The ground-state spin of V₁₅ as a triangle between two hexagons

Sites 1, 3, 5, 7, 9, 11, 13, 14, 15 are V⁴⁺ (s = 1/2); sites 2, 4, 6, 8, 10, 12 are V³⁺ (s = 1). H = Σ J Sᵢ·Sⱼ over 24 bonds (model values, cm⁻¹):
J = 60 on 1–2, 1–3, 1–5, 3–4, 3–5, 5–6, 7–8, 7–9, 7–11, 9–10, 9–11, 11–12
J = 40 on 1–6, 2–3, 2–13, 4–5, 4–14, 6–15, 7–12, 8–9, 8–13, 10–11, 10–14, 12–15
Without diagonalizing, which total spin from 1/2 to 21/2 has the least energy E(S)? M is the total Sᶻ.

Bounds are rounded outwards (lower ones down, upper ones up). Differences and the percentage come from the printed bounds.

Lieb–Mattis fails on the loop 1–2–3–1, with its 3 antiferromagnetic bonds. A best collinear state turns 2, 4, 6, 8, 10, 12 down and frustrates 1–3, 1–5, 3–5, 7–9, 7–11, 9–11, for an energy −510 + 2×90 = −330 and |M| = 3/2. A matrix-product state certifies E(3/2) ≤ −552.1. Any sector with a lower bound above that is out.

Split H − 104M into solvable pieces, whose minima add up to a lower bound. S(A) sums the spins on the sites A, and a ⊗ b → c gives the sizes of two spins and of their sum. M′ is a piece's own M:
  8 S₁·S₂ − 12M′ is least at 1/2 ⊗ 1 → 1/2: 8×(−1) − 12×(1/2) = −14; likewise S₃·S₄, S₅·S₆, S₇·S₈, S₉·S₁₀ and S₁₁·S₁₂
  (80/3) S₂·S₁₃ − 40M′ is least at 1 ⊗ 1/2 → 1/2: (80/3)×(−1) − 40×(1/2) = −140/3; likewise S₄·S₁₄, S₆·S₁₅, S₈·S₁₃, S₁₀·S₁₄ and S₁₂·S₁₅
  12 S₂·S(1,13) − 12M′ is least at 1 ⊗ 1 → 0: 12×(−2) − 12×0 = −24; likewise S₄·S(3,14), S₆·S(5,15), S₈·S(7,13), S₁₀·S(9,14) and S₁₂·S(11,15)
  (4/3) S₁₃·S(2,8) is least at 1/2 ⊗ 2 → 3/2: (4/3)×(−3/2) = −2; likewise S₁₄·S(4,10) and S₁₅·S(6,12)
  20 S(1,2,3)² − 40M′ is least at spin 0: 20×0 − 40×0 = 0; likewise S(1,5,6)², S(3,4,5)², S(7,8,9)², S(7,11,12)² and S(9,10,11)²
  10 S(1,3,5)² is least at spin 1/2: 10×(3/4) = 15/2; likewise S(7,9,11)²
Bonds in several pieces get their full J: 40 + 12 + 8 = 60 on 1–2; 40 + 20 = 60 on 1–3; 80/3 + 12 + 4/3 = 40 on 2–13 (and bonds equivalent by symmetry). The pieces' fields total 2×40 + 2×12 = 104 on every site. Subtract the squares' s(s+1) terms, 465. The sum is −6×14 − 6×140/3 − 6×24 − 3×2 + 2×15/2 − 465 = −964, so at M = S, E(S) ≥ −964 + 104S. That reaches −552.1 at S ≈ 3.96, and excludes S ≥ 9/2.

A moment bound minimizes ⟨H⟩ requiring only ⟨O†O⟩ ≥ 0 for spin polynomials O of a given degree (at degree 3, scalars and vectors on connected sites), and that S² acts as S(S+1) in the moments used. Optimality adds two facts about a sector's lowest state: ⟨[H, Sᵢ·Sⱼ×Sₖ]⟩ = 0, and ⟨[O, [H, O]]⟩ ≥ 0 for O = Σ c Sᵢ·Sⱼ. Certified bounds on E(S) (costs are for S = 3/2), with a dash where one wasn't run:
S | multiplets | degree 1 (19 moments, <0.1 s) ≥ | degree 2 (806, 3 s) ≥ | + optimality (806, 6 s) ≥ | + degree 3 (2318, 17 s) ≥ | trial ≤
1/2 | 8025 | −821.89 | −550.44 | −545.95 | −538.19 | −531.57
3/2 | 12,954 | −825.97 | −563.61 | −559.46 | −554.08 | −552.10
5/2 | 13,536 | −808.22 | −537.45 | −532.53 | −517.34 | −504.88
7/2 | 10,776 | −766.16 | −484.09 | – | – | –
The spins not listed are already excluded.

Degree 1 removes none; degree 2 removes S = 1/2, 5/2 and 7/2. E(3/2) is enclosed to 1.98 cm⁻¹ (0.36% of 552.1). So the ground state has S = 3/2, as the collinear state suggests. The lowest level of another spin lies between −538.19 + 552.1 = 13.91 and −531.57 + 554.08 = 22.51 cm⁻¹ higher.

Uncertified mean ⟨Sᶻᵢ⟩ at M = S = 3/2 in the last relaxation (trial state in brackets): −0.18 (−0.18) on {1,3,5,7,9,11}, 0.54 (0.54) on {2,4,6,8,10,12}, −0.22 (−0.22) on {13,14,15}.